A spin glass with local fields on the square lattice, repeating every 16 sites

The infinite square lattice consists of the integer points (x, y), with metric R² = x² + y². Spins σ = ±1 have H = −Σ J σσ′ − Σ η σ, with bonds on the pairs at R² = 1. The couplings have periods (4,0) and (0,4). Counting x from 0 along each row, the rows y = 0 to 3 of a cell are abcd, efgh, ijkl, mnop. Two letters name a bond, which may cross into the next cell. Unless listed, J = 1 and η = 0.

Sample 1: J = −1 on bc, bn, cd, eh, gh, hl, jn, mp, op; η = −1 on h, l; η = 1 on e, j; η = −2 on f, o; η = 2 on c, g, m.
Sample 2: J = −1 on ad, co, dp, il, im, mp, no; η = −1 on c, e, o; η = −2 on a, b, i, k; η = 2 on m.
Sample 3: J = −1 on ae, dh, kl, mp; η = −1 on d, m; η = 1 on n; η = 2 on p.
Sample 4: J = −1 on ef, ij; η = 1 on k; η = −2 on a, l; η = 2 on c.

Bound each sample's ground-state energy per cell, E₀, over all configurations of the infinite lattice.

Per cell, E = −S + 2W, where S is the sum of the strengths |J| and |η|, and W is that sum over the broken (positive) terms. A loop with a negative product of J, or a path [a…b] with a negative product of J and its two end fields, must break one of these terms. If such loops and paths are weighted so that those through each term add to at most its strength, their total weight is at most W. Those tried here repeat no letter, paths have at most 6 terms, and loops must close in the infinite lattice.

Sample 1 has S = 46. Its shortest candidates have 3 terms ([co], [ef], [fg], [fj], [hl]), and the best weights give W ≥ 4. Breaking co, hl, f in every cell (a single letter is a field) would pay for these, but gives abnm no break. Allowing up to 4, 5 terms (30, 71 candidates) gives 9, 10.
The certificate puts weight 1 on [co], [ef], [fj], [hl], abnm, adhe, bcgf, ilpm, jkon, [cdpo]. So E₀ ≥ −46 + 2·10 = −26.
Setting σ = −1 only on b, d, f, h, p breaks ab, ad, ef, fg, fj, jn, lp, l, o, so W = 10 and E₀ = −26. The shortest loops and paths proved 40% of W. A ground state can break terms with spare strength only at zero density, and here these are ei, gh, gk, ij, kl, g, m.

Sample 2 has S = 45. Its shortest candidates have 3 terms ([am], [co]), and the best weights give W ≥ 2. Breaking am, co in every cell would pay for these, but gives adhe no break. Allowing up to 4, 5 terms (17, 51 candidates) gives 6, 7.
The certificate puts weight 1 on [am], adhe, ijnm, [bco], [ilk], [bnok], [cdpm]. So E₀ ≥ −45 + 2·7 = −31.
Setting σ = +1 only on d, m breaks am, cd, co, dh, il, mn, no, so W = 7 and E₀ = −31. The shortest loops and paths proved 29% of W. Strength is spare on ab, bf, cg, ef, ei, fg, fj, gh, gk, hl, jk, lp, op, a, e, i.

Sample 3 has S = 37. Its shortest candidates have 3 terms ([dp], [mn]), and the best weights give W ≥ 2. Breaking dp, mn in every cell would pay for these, but gives abfe no break. Allowing up to 4, 5, 6, 8 terms (10, 21, 45, 101 candidates) gives 5, 11/2, 35/6, 6.
The certificate puts weight 1 on [dp]; 1/2 on [mn], cdhg, ghlk, ilpm, klpo, [mijn], aefbnm, abfjie, adcopm, abcgfehd. So E₀ ≥ −37 + 2·6 = −25.
Setting σ = +1 on the whole cell breaks ae, dh, kl, mp, d, m, so W = 6 and E₀ = −25. The shortest loops and paths proved 33% of W. Strength is spare on bc, bn, co, eh, ei, fg, fj, gk, hl, il, jk, jn, ko, no, p.

Sample 4 has S = 39. Its shortest candidate has 3 terms ([kl]), and the best weights give W ≥ 1. Breaking kl in every cell would pay for it, but gives abfe no break. Allowing up to 4, 5 terms (5, 13 candidates) gives 4, 5.
The certificate puts weight 1 on [kl], abfe, ijnm, [adc], [cghl]. So E₀ ≥ −39 + 2·5 = −29.
Setting σ = −1 on the whole cell breaks ef, ij, c, k, so W = 5 and E₀ = −29. The shortest loops and paths proved 20% of W. Strength is spare on am, bc, bn, co, dh, dp, eh, ei, fg, fj, gk, il, jk, ko, lp, mp, no, op, a.

All this took 0.3 s.